Moment bounds for ions of spin 1 and 3/2 joined by a ligand at 100°

The cluster has seven orbitals and nine electrons, with model parameters in eV:
- ion A: orbitals d₁ and d₂ at ε = −2; U = 3, J = 0.5
- ligand L: orbitals x and y at ε = −6; U = 4, J = 1.2
- ion B: orbitals d₁, d₂ and d₃ at ε = −4; U = 3, J = 0.5
Each atom has Σ εᵢnᵢ + U Σ nᵢ↑nᵢ↓, plus Kanamori's (U − 5J/2)nᵢnⱼ − 2J Sᵢ·Sⱼ + J(c†ᵢ↑c†ᵢ↓cⱼ↓cⱼ↑ + h.c.) for each pair of its orbitals. The hopping −t Σσ (c†ᵢσ cⱼσ + h.c.) has t = 0.92 for A(d₁)–L(x); t = −0.92 for B(d₁)–L(x); t = 0.77 for A(d₁)–L(y) and B(d₁)–L(y); t = 0.1 for A(d₁)–B(d₁).

E(S) is this finite model's lowest energy with total spin S, measured from −22 eV, the rounded minimum without hopping. Do high-degree operators on single atoms or bilinears between atoms give the better lower bound?

Bounds are rounded outwards (lower ones down, upper ones up). Gaps and percentages come from the printed numbers, and those marked ≤ are rounded up.

Writing n(s) for n electrons with spin s, the interacting atoms have these lowest energies at and near their fillings:
- A: 1(1/2) at −2; 2(0) at −1.5; 2(1) at −2.5; 3(1/2) at 0.5
- L: 2(0) at −9.2; 2(1) at −11.6; 3(1/2) at −12; 4(0) at −12
- B: 2(0) at −5.5; 2(1) at −6.5; 3(1/2) at −6; 3(3/2) at −7.5; 4(0) at −3.5; 4(1) at −4.5

Without hopping, a lowest state has 2(1) on A, 4(0) on L and 3(3/2) on B, at −2.5 − 12 − 7.5. With it, numerical eigenvectors give E(1/2) ≤ −0.84571, E(3/2) ≤ −0.84088 and E(5/2) ≤ −0.83263. For certified lower bounds we minimize ⟨H⟩ over symmetric moments that make ⟨X†Y⟩ positive semidefinite for X and Y in one list for the whole cluster, in a state annihilated by Σnᵢ − 9, by the total Sᶻ − S and S⁺, and by operators that lead to an impossible sector. The list always has 1, c, c† and the bilinears within each atom.

One route adds the bilinears between atoms, which gives the D, Q and G conditions. The other makes each interacting atom's density matrix positive, and adds the spin-½ parts of its cubic operators c†cc and quintic ones c†c†ccc, with adjoints, in which just one orbital, a hopping one, appears an odd number of times. For example, with A's orbitals numbered in order, the commutator of c₁↑ with that atom's energy is −2c₁↑ + 3n₁↓c₁↑ + 1.5n₂↑c₁↑ + 2n₂↓c₁↑ − 0.5S⁻₂c₁↓ + 0.5c†₁↓c₂↓c₂↑. Spin dressing adds Sᶻc↑ + S⁻c↓, with an ion's spin and another atom's hopping electron.

constraints | moments for each S | seconds | E(1/2) ≥ | E(3/2) ≥ | E(5/2) ≥ | gap/|E(1/2)|
atomic density matrices | 211, 211, 211 | 0.8 | −1.222 | −1.101 | −0.8371 | 44%
those + cubic | 451, 451, 451 | 2.4 | −0.9265 | −0.9015 | −0.83264 | 9.6%
those + cubic + quintic | 1335, 1335, 1335 | 36 | −0.9157 | −0.8948 | −0.83264 | 8.3%
DQG | 359, 359, 359 | 1.3 | −0.84662 | −0.84091 | −0.83264 | 0.11%
DQG + atomic density matrices | 409, 409, 409 | 3.8 | −0.84652 | −0.84091 | −0.83264 | 0.096%
both routes | 1453, 1453, 1453 | 45 | −0.84638 | −0.84090 | −0.83264 | 0.079%
both + spin dressing | 1807, 1807, 1807 | 83 | −0.84600 | −0.84090 | −0.83264 | 0.034%

For the doublet, which hopping takes down to −0.846 eV, the atomic route leaves 77 times the gap that DQG does. The trial states put the quartet 4.83 meV above the doublet, and the table proves at least 4.81 meV. These are some uncertified optimal moments for S = 1/2, each rounded on its own, where a hop is Σσ (c†c + h.c.).

mean of | first row | with cubic | DQG | last row | trial state, symmetrized
electrons in A(d₁) | 1.000 | 1.042 | 1.103 | 1.103 | 1.103
electrons in A(d₂) | 1.070 | 1.106 | 1.000 | 1.000 | 1.000
electrons in L(x) | 1.733 | 1.833 | 1.862 | 1.863 | 1.864
electrons in L(y) | 1.965 | 1.901 | 1.930 | 1.928 | 1.928
electrons in B(d₁) | 1.000 | 1.058 | 1.105 | 1.105 | 1.105
electrons in B(d₂) | 1.116 | 1.030 | 1.000 | 1.000 | 1.000
spin squared on A | 1.913 | 1.792 | 1.863 | 1.863 | 1.863
spin squared on B | 3.343 | 3.524 | 3.556 | 3.557 | 3.558
hop A(d₁)–L(x) | 0.962 | 0.610 | 0.531 | 0.527 | 0.526
hop A(d₁)–L(y) | 0.137 | 0.407 | 0.327 | 0.332 | 0.333
hop A(d₁)–B(d₁) | 1.466 | 0.271 | 0.270 | 0.254 | 0.249
hop L(x)–B(d₁) | −0.962 | −0.595 | −0.529 | −0.525 | −0.524
spin product of A and B | −2.166 | −2.205 | −2.276 | −2.276 | −2.277

Scaling every hopping changes the comparison as follows, leaving out S = 5/2 (within 1 meV throughout).

S | factor | E(S) ≤ | with cubic | gap | DQG | gap
1/2 | 0.25 | −0.059932 | −0.06059 | 1.1% | −0.060013 | 0.14%
1/2 | 0.5 | −0.23289 | −0.2405 | 3.3% | −0.23319 | 0.13%
1/2 | 2 | −2.6892 | −3.246 | 21% | −2.809 | 4.5%
1/2 | 4 | −11.0221 | −11.1087 | 0.79% | −11.0425 | 0.19%
3/2 | 0.25 | −0.059677 | −0.06042 | 1.2% | −0.059678 | ≤0.01%
3/2 | 0.5 | −0.23173 | −0.2385 | 2.9% | −0.23174 | ≤0.01%
3/2 | 2 | −2.9181 | −3.124 | 7.1% | −2.9200 | 0.065%
3/2 | 4 | −9.4224 | −9.552 | 1.4% | −9.4235 | 0.012%